Electrons at fillings 1/9, 2/7 and 1/2 of a Landau level that is 90% n = 1 and 10% n = 0, between two metal gates

Spin-polarized electrons on the infinite plane are confined to a Landau level that is 90% n = 1 and 10% n = 0, with ν particles per flux quantum. Lengths are in magnetic lengths ℓ, and energies in e²/ℓ. Metal planes lie at distance 0.8 on both sides. The pair potential is v(r) = Σⱼ (−1)ʲ/√(r² + 2.56j²), summed over all integers j, with transform v̂(k) = 2π tanh(0.8k)/k. The level's form factor is F = 1 − (9/20)x, with x = k². We bound ε, the least interaction energy per particle less the uniform mean field, in this projected model.

Bounds are rounded outwards: lower ones and their terms down, and upper ones (the trial states' energies) up. Gaps and percentages come from the printed numbers.

The guiding centres Rⱼ have a structure factor s = ⟨|Σⱼ exp(ik·Rⱼ)|²⟩/N ≥ 0, averaged over angles and without the mean density's peak. Write x = k² and [f] = ∫s f exp(−x/2) dx. A particle has on average aₘ = 2ν − 2(−1)ᵐ + [Lₘ] ≥ 0 partners of relative angular momentum m, with Laguerre's Lₘ(x). The statistics make aₘ = 0 for even m. With U = (1 − (9/20)x)² v̂/(4π), ε = ε₀ + [U]/2, where ε₀ = −½∫U exp(−x/2) dx = −0.2003891, rounded down. Since s ≥ 0, any W ≤ U has [W] ≤ [U]. A certificate is a W whose moment the constraints bound from below. Interval arithmetic proves each inequality for all x > 0.

Those are the pair constraints. For three-fermion operators O, ⟨O†O + OO†⟩ ≥ 0 gives matrix conditions on the same unknowns. T2 is for a pair with odd m and a hole with angular momentum j about it, up to some m + j. Its diagonal is aₘ/4 + [ψ] ≥ 1, where ψ = 2(i!/(i + l)!) xˡ Lᵢ⁽ˡ⁾(x)² exp(−x/2), i = min(m, j) and l = |m − j|. T1 is for three particles, up to some total angular momentum, and starts with 3a₁ + a₃ ≥ 16 − 16/(3ν).

ν = 1/9.
W = 0.1741L₀ + 0.0647L₁ + 0.1047L₂ + 0.0241L₃ + 0.0071L₄ + 0.0021L₅ = 0.3768 − 0.3853x + 0.2406x²/2 − 0.0735x³/6 + 0.0176x⁴/24 − 0.0021x⁵/120 ≤ U

x | 0.5 | 1.1 | 2 | 4.9 | 7 | 12.9
U | 0.2175 | 0.0833 | 0.0029 | 0.3095 | 0.8486 | 3.194
W | 0.2127 | 0.0833 | 0.0006 | 0.3094 | 0.8393 | 3.185

So [W] = 0.39 − 0.7536ν + 0.0647a₁ + 0.0241a₃ + 0.0021a₅, and ε ≥ −0.2003891 + 0.1531333 = −0.0472558.

ν = 2/7.
W = 0.1211L₀ + 0.0322L₁ + 0.0829L₂ + 0.0111L₃ = 0.2473 − 0.2313x + 0.1162x²/2 − 0.0111x³/6 ≤ U

x | 0.5 | 1 | 2.2 | 4 | 8.5 | 15
U | 0.2175 | 0.1004 | 0.00003 | 0.1475 | 1.343 | 4.251
W | 0.1459 | 0.0723 | −0.0001 | 0.1333 | 1.343 | 3.607

So [W] = 0.3214 − 0.4946ν + 0.0322a₁ + 0.0111a₃, and ε ≥ −0.20039 + 0.09004 = −0.11035.

ν = 1/2. Use T2 for m = 1 and j = 2, with ψ = x(2 − x)² exp(−x/2). The optimum with pair constraints alone violates it, with a₁/4 + [ψ] = 0.770.
W = 0.122L₀ + 0.03475L₁ + 0.081L₂ + 0.011L₃ + 0.007ψ = 0.24875 − 0.22975x + 0.114x²/2 − 0.011x³/6 + 0.007ψ ≤ U

x | 0.5 | 1 | 2.1 | 4 | 7.5 | 10 | 15
U | 0.2175 | 0.1004 | 0.0009 | 0.1475 | 1.004 | 1.912 | 4.251
W | 0.1540 | 0.0784 | 0.0007 | 0.1396 | 0.9958 | 1.848 | 3.450

So [W] ≥ 0.13141 + 0.007(a₁/4 + [ψ] − 1) + 0.011(3a₁ + a₃ − 16/3), and ε ≥ −0.20039 + 0.06570 = −0.13469.

Upper bounds come from Hartree–Fock states. Uniform occupation gives νε₀, and each density wave adds its direct energy less its exchange. Laughlin's 1/p state has aₘ = 0 for m < p, so its energy is at most the largest that the constraints then allow. One crystal that converged poorly, and one with nearly the same aₘ as another, are left out.

State | ν = 1/9 | ν = 2/7 | ν = 1/2
uniform occupation | −0.022265 | −0.0572 | −0.1001
stripes | −0.040972 (period 5.1) | −0.0857 (period 4.5) | −0.1224 (period 4.4)
triangular Wigner crystal | −0.044341 | −0.0935 | −0.1209
Laughlin fluid | −0.043905 (1/9) | −0.0679 (1/3 with quasiholes) | –
triangular crystal of 2-particle bubbles | – | −0.0761 | −0.1228
triangular crystal of 3-particle bubbles | – | – | −0.1169
domains of Laughlin's 1/3 and 2/3 | – | – | −0.1025

Optimized lower bounds follow, first from the pair constraints up to a given m, and last with one group of them left out.

Constraints | ν = 1/9 | ν = 2/7 | ν = 1/2 | Time
s ≥ 0 alone | −0.200390 | −0.2004 | −0.2004 | –
m ≤ 1 | −0.200390 | −0.2004 | −0.2004 | 0.03 s
m ≤ 3 | −0.059295 | −0.1103 | −0.1453 | 0.04 s
m ≤ 5 | −0.047113 | −0.1087 | −0.1412 | 0.04 s
m ≤ 7 | −0.044995 | −0.1081 | −0.1412 | 0.05 s
m ≤ 11 | −0.044458 | −0.1078 | −0.1399 | 0.05 s
m ≤ 15 | −0.044434 | −0.1077 | −0.1396 | 0.08 s
m ≤ 19 | −0.044434 | −0.1076 | −0.1396 | 0.1 s
pairs and T1 to 15 | −0.044434 | −0.1076 | −0.1314 | 0.2 s
pairs and T2 to 4 | −0.044434 | −0.1076 | −0.1384 | 0.1 s
pairs and T2 to 10 | −0.044434 | −0.1030 | −0.1323 | 0.4 s
pairs and T1 to 15 and T2 to 16 | −0.044434 | −0.1019 | −0.1302 | 1.2 s
m ≤ 19 without the statistics' zeros | −0.044434 | −0.1083 | −0.1451 | –
m ≤ 19 without aₘ ≥ 0 | −0.092237 | −0.1135 | −0.1396 | –

With gaps relative to the best trial state's gain over uniform occupation:
At ν = 1/9, −0.044434 ≤ ε ≤ −0.044341 (0.42%); T1 and T2 add nothing visible to the pair constraints.
At ν = 2/7, −0.1019 ≤ ε ≤ −0.0935 (23%); T1 and T2 close 40% of the gap that pairs leave.
At ν = 1/2, −0.1302 ≤ ε ≤ −0.1228 (33%); T1 and T2 close 56% of the gap that pairs leave.

The first amplitudes at the relaxations' optima are uncertified, and 0 means under 0.0005.

m | 1 | 3 | 5 | 7
pseudopotential Vₘ | 0.0683 | 0.0266 | 0.00386 | 0.000800
ν = 1/9: aₘ with pair constraints | 0 | 0 | 0 | 0
with T1 and T2 | 0 | 0 | 0 | 0
in the best trial state | 0 | 0.0006 | 0.01 | 0.06
ν = 2/7: aₘ with pair constraints | 0 | 0 | 2.73 | 3.58
with T1 and T2 | 0 | 0.46 | 2.88 | 1.53
in the best trial state | 0.13 | 0.89 | 1.81 | 1.74
ν = 1/2: aₘ with pair constraints | 1.16 | 0.77 | 4.99 | 1.90
with T1 and T2 | 1.37 | 1.22 | 2.85 | 2.54
in the best trial state | 1.45 | 1.64 | 2.27 | 2.47